Quantum free energy of a crystal with the square structure at T = 1/4

An infinite planar crystal has lattice vectors (1, 0) and (0, 1), with A of mass 1 at (0, 0). Each pair along a unit vector n has energy ½κ(n·(u − u′))² in its in-plane displacements, with κ = 2 at distance 1 and κ = 1 at distance √2. With ħ and Boltzmann's constant 1, bound W, the excess of the quantum over the classical free energy per mode.

Bounds are rounded outwards (lower ones down, upper ones up), and the gaps between them come from the printed numbers.

W is the mean of g = T ln(sinh y/y), y = 2√x, over the eigenvalues x = ω² of D, the matrix of force constants. As a sum of T ln(1 + x/ν²) over Matsubara frequencies ν, g(x) has derivatives of alternating sign. Since (a − b)² ≤ 2a² + 2b² for each spring, x is at most twice the highest ω² of one atom with the rest clamped, so x ≤ 12.

Each site has four springs of 2 and four springs of 1, so its own block of D has eigenvalues 6, 6 and it adds to tr D² 2×6² + 4×4 + 4×1 = 92.

For k = 0, 1, …, the moments mₖ = ⟨xᵏ⟩ begin 1, 6, 46, 396, 3646, 35056, 347500, 3524968. The means of (12 − x)xᵏ begin 6, 26, 156, 1106, 8696, 73172.

A Gauss, Radau or Lobatto rule replaces the spectrum by a few weighted nodes with the same moments up to order K, fixing none, one or both ends of x's range as nodes. The others are the roots of a polynomial that is orthogonal under the weight which vanishes at those ends. The rule integrates a Hermite interpolant of g, whose remainder has one sign, so rules with a node at 0 give lower bounds and the others upper bounds.
K = 1: Lobatto gives (1/2) g(0) + (1/2) g(12), so W ≥ 0.537.
   Gauss gives g(6), so W ≤ 0.655.
K = 2: Radau gives (5/23) g(0) + (18/23) g(23/3), so W ≥ 0.612.
   Radau gives (18/23) g(13/3) + (5/23) g(12) ≈ 0.400 + 0.234, so W ≤ 0.634.
K = 3: Lobatto gives (5/36) g(0) + (13/18) g(6) + (5/36) g(12) ≈ 0 + 0.47247 + 0.14929, so W ≥ 0.6217.
   Gauss, from the roots of x² − 12x + 26, gives 0.5000 g(6 − √10) + 0.5000 g(6 + √10) ≈ 0.18252 + 0.44500, so W ≤ 0.6276.
K = 4: Radau, from the roots of 13x² − 183x + 545, gives (9/109) g(0) + 0.541565 g(4.27859) + 0.37587 g(9.7983) ≈ 0 + 0.27398 + 0.35078, so W ≥ 0.6247.
   Radau, from the roots of 13x² − 129x + 221, gives 0.37587 g(2.2017) + 0.54156 g(7.7214) + (9/109) g(12) ≈ 0.11126 + 0.42637 + 0.08875, so W ≤ 0.6264.
K = 5: Lobatto, from the roots of 221x² − 2678x + 6667, gives 0.06062 g(0) + 0.44694 g(3.5011) + 0.43566 g(8.6165) + (433/7626) g(12) ≈ 0 + 0.19317 + 0.37114 + 0.06103, so W ≥ 0.62534.
   Gauss, from the roots of 9x³ − 160x² + 777x − 866, gives 0.2534 g(1.587) + 0.47406 g(5.8831) + 0.27250 g(10.308) ≈ 0.05675 + 0.30561 + 0.26354, so W ≤ 0.62590.
K = 6: Radau, from the roots of 2165x³ − 44661x² + 273796x − 467075, gives 0.04574 g(0) + 0.350532 g(2.84166) + 0.404391 g(7.11192) + 0.1993349 g(10.67506) ≈ 0 + 0.128100 + 0.299900 + 0.197555, so W ≥ 0.62555.
   Radau, from the roots of 2425x³ − 36939x² + 148112x − 128413, gives 0.181665 g(1.19544) + 0.425733 g(4.79063) + 0.351524 g(9.24651) + 0.0410775 g(12) ≈ 0.031723 + 0.234975 + 0.314895 + 0.044153, so W ≤ 0.62575.

Gaps are relative to the last row's midpoint, W ≈ 0.626, and some odd K are skipped.
K | W ≥ | W ≤ | gap/W
6 | 0.62555 | 0.62575 | 0.032%
7 | 0.625623 | 0.625692 | 0.011%
8 | 0.625649 | 0.625675 | 0.0042%
10 | 0.6256614 | 0.6256649 | 0.00056%
12 | 0.62566297 | 0.62566346 | 7.8×10⁻⁵%
These rules and 18 exact moments took 0.06 s. The Wigner–Kirkwood series begins 1 − 46/45 + 704/315 − 29168/4725 ≈ −3.960, with growing terms. At K = 8, knowing only x ≤ 24 gives W ≤ 0.625684, and having no ceiling W ≤ 0.625692, which multiply the gap by 1.3 and 1.7.

The derivatives of √x alternate too, so the K = 12 rules put the zero-point energy per mode at 1.1672 ≤ ⟨ω⟩/2 ≤ 1.1691.